Intermediate Hamiltonians for the cut-off Coulomb potential in two dimensions

In the continuum in two dimensions, H = −½∇² + V(r) in atomic units, with V(r) = −1/(r + 5). Bound the lowest level E with |m| = 1 and with |m| = 2, by splitting off a solvable Coulomb Hamiltonian H₀ and projecting the rest on N functions. Errors, in brackets, are relative to the binding energy.

Bounds are rounded outwards (lower ones down, upper ones up), and the Sturmians' κ and Z in the safe direction. Errors come from the printed numbers.

Write H = H₀ + W with W > 0. By Cauchy–Schwarz, W ≥ Σ|i⟩(B⁻¹)ᵢⱼ⟨j| for any N functions, where Bᵢⱼ = ⟨i|1/W|j⟩. Bazley takes H₀'s lowest eigenstates, so the levels are bounded below by those of an N×N matrix, but capped at the first level of H₀ that is left out. Ritz's upper bound uses ⟨i|W|j⟩ in place of B⁻¹. Integrals and eigenvalues are enclosed in interval arithmetic, and errors are measured from the middle of a validated node count's interval. The tables give that matrix's lowest eigenvalue, the cap, and the resulting bounds.

For |m| = 1, −0.0548271196 < E < −0.0548271195, and the next level is between −0.030390 and −0.030389. The base potential −1/r leaves W = 5/(r(5 + r)), with 1/W = r + 0.2r². H₀'s levels begin −2/9, −0.08 and −2/49, and its first two reduced radial functions are r^(3/2) e^(−2r/3) and (1 − 4r/15)r^(3/2) e^(−2r/5). In the first, ⟨1/W⟩ = 21/4 = 5.25, whose inverse 0.190476 replaces ⟨W⟩ ≈ 0.315386. For N = 2, with normalized functions, B ≈ [[5.25000, −3.17825], [−3.17825, 27.7500]] and B⁻¹ ≈ [[0.204667, 0.0234408], [0.0234408, 0.0387207]].
N | matrix's lowest | cap | lower | Ritz | lower, next level
1 | −0.03175 | −0.08 | −0.0800 (46%) | 0.094 (271%) | −0.0800 (163%)
2 | −0.055689 | −2/49 | −0.05569 (1.6%) | −0.05410 (1.3%) | −0.0409 (35%)
3 | −0.055409 | −2/81 | −0.05541 (1.1%) | −0.05446 (0.67%) | −0.03123 (2.8%)
4 | −0.055367 | −2/121 | −0.05537 (0.99%) | −0.05447 (0.65%) | −0.03086 (1.5%)
6 | −0.055348 | −2/225 | −0.05535 (0.95%) | −0.05447 (0.65%) | −0.03075 (1.2%)
The cap sets the lower bound on E at N = 1.

The deeper base −2.4/r, tuned for N = 6, has the levels −1.28, −0.4608 and −288/1225. In its lowest state, ⟨1/W⟩ ≈ 0.576764, whose inverse 1.73381 replaces ⟨W⟩ ≈ 2.39850. For N = 2, with normalized functions, B ≈ [[0.576764, −0.236316], [−0.236316, 1.92911]] and B⁻¹ ≈ [[1.82543, 0.223616], [0.223616, 0.545767]].
N | matrix's lowest | cap | lower | Ritz | lower, next level
1 | 0.4538 | −0.4608 | −0.461 (741%) | 1.12 (2140%) | −0.461 (1420%)
2 | −0.00575 | −288/1225 | −0.236 (330%) | 0.0215 (139%) | −0.236 (677%)
3 | −0.05091 | −32/225 | −0.1423 (160%) | −0.0481 (12%) | −0.143 (371%)
4 | −0.0547927 | −288/3025 | −0.0953 (74%) | −0.05463 (0.36%) | −0.0953 (214%)
6 | −0.0548640 | −0.0512 | −0.054864 (0.067%) | −0.054794 (0.060%) | −0.0512 (68%)
The cap sets the lower bound on E at N = 1, 2, 3 and 4.

Bound Coulomb states are not complete, but the Sturmians Sₙ, which are r^(3/2) e^(−κr) times Laguerre polynomials orthonormal in the weight 1/r, are. With a base −Z/r, they make H₀ + ½κ² diagonal, with entries κ(n + 1.5) − Z for n = 0, 1, …. Projecting W on Sₙ/r then proves E ≥ −½κ² if that diagonal plus B⁻¹ is positive, and no omitted entry is negative. Any Z ≥ 1 keeps W positive, and Z is taken about as large as the omitted entries allow. The Ritz column uses its own κ, at which −½κ² is its result. For N = 1, κ = 0.4 and Z = 1 give the entries −0.4 and 0, and B⁻¹ ≈ 0.571429 lifts the first to 0.17. For N = 2, κ = 0.3311497 and Z = 1.15 give the entries −0.65327545, −0.32212575 and 0.00902395. Then B ≈ [[1.46394750, −0.299006700], [−0.299006700, 1.76597603]], and the sum [[0.054277844, 0.11979957], [0.11979957, 0.26441725]] has determinant 6.1×10⁻⁸.
N | κ | Z | lower | Sturmian Ritz | time
1 | 0.4 | 1 | −0.0800 (46%) | −0.0465 (15%) | 30 ms
2 | 0.3311497 | 1.15 | −0.0548301 (0.0054%) | −0.05469 (0.25%) | 0.2 s
3 | 0.331140881 | 1.49 | −0.054827142 (0.000041%) | −0.0548259 (0.0022%) | 0.4 s
From below, two Sturmians beat the best result with six bound states.

For |m| = 2, −0.035055765 < E < −0.035055764, and the next level is between −0.0217856 and −0.0217855. With the base −1/r, H₀'s levels begin −0.08, −2/49 and −2/81, and its first two reduced radial functions are r^(5/2) e^(−2r/5) and (1 − 4r/35)r^(5/2) e^(−2r/7). In the first, ⟨1/W⟩ = 165/8 = 20.625, whose inverse 0.0484848 replaces ⟨W⟩ ≈ 0.0753196. For N = 2, with normalized functions, B ≈ [[20.62500, −12.87428], [−12.87428, 78.97500]] and B⁻¹ ≈ [[0.0539774, 0.00879924], [0.00879924, 0.0140967]].
N | matrix's lowest | cap | lower | Ritz | lower, next level
1 | −0.03152 | −2/49 | −0.0409 (17%) | −0.0046 (87%) | −0.0409 (88%)
2 | −0.035177 | −2/81 | −0.03518 (0.35%) | −0.034957 (0.28%) | −0.0247 (13%)
3 | −0.035169 | −2/121 | −0.03517 (0.33%) | −0.034957 (0.28%) | −0.02192 (0.62%)
4 | −0.035169 | −2/169 | −0.03517 (0.33%) | −0.034960 (0.27%) | −0.021884 (0.45%)
6 | −0.035168 | −2/289 | −0.03517 (0.33%) | −0.034966 (0.26%) | −0.021882 (0.44%)
The cap sets the lower bound on E at N = 1.

The deeper base −2.2/r, tuned for N = 6, has the levels −0.3872, −242/1225 and −242/2025. In its lowest state, ⟨1/W⟩ ≈ 1.92908, whose inverse 0.518382 replaces ⟨W⟩ ≈ 0.652390. For N = 2, with normalized functions, B ≈ [[1.92908, −0.758245], [−0.758245, 4.75265]] and B⁻¹ ≈ [[0.553064, 0.0882367], [0.0882367, 0.224486]].
N | matrix's lowest | cap | lower | Ritz | lower, next level
1 | 0.1312 | −242/1225 | −0.198 (465%) | 0.266 (859%) | −0.198 (809%)
2 | −0.01590 | −242/2025 | −0.1196 (241%) | −0.0055 (84%) | −0.1196 (449%)
3 | −0.03349 | −0.08 | −0.0800 (128%) | −0.0324 (7.6%) | −0.0800 (267%)
4 | −0.0350311 | −242/4225 | −0.0573 (63%) | −0.034997 (0.17%) | −0.0573 (163%)
6 | −0.035056323 | −242/7225 | −0.03505633 (0.0016%) | −0.03505520 (0.0016%) | −0.0335 (54%)
The cap sets the lower bound on E at N = 1, 2, 3 and 4.

With Sturmians, the entries are κ(n + 2.5) − Z. For N = 1, κ = 0.286 and Z = 1 give the entries −0.285 and 0.001, and B⁻¹ ≈ 0.363868 lifts the first to 0.079. For N = 2, κ = 0.26478661 and Z = 1.19 give the entries −0.528033475, −0.263246865 and 0.001539745. Then B ≈ [[1.830472241, −0.3322831234], [−0.3322831234, 2.055741949]], and the sum [[0.0347877495, 0.0909725048], [0.0909725048, 0.237899998]] has determinant 8.9×10⁻⁹.
N | κ | Z | lower | Sturmian Ritz | time
1 | 0.286 | 1 | −0.0409 (17%) | −0.0320 (8.7%) | 30 ms
2 | 0.26478661 | 1.19 | −0.03505598 (0.00061%) | −0.035040 (0.045%) | 0.2 s
From below, two Sturmians beat the best result with six bound states.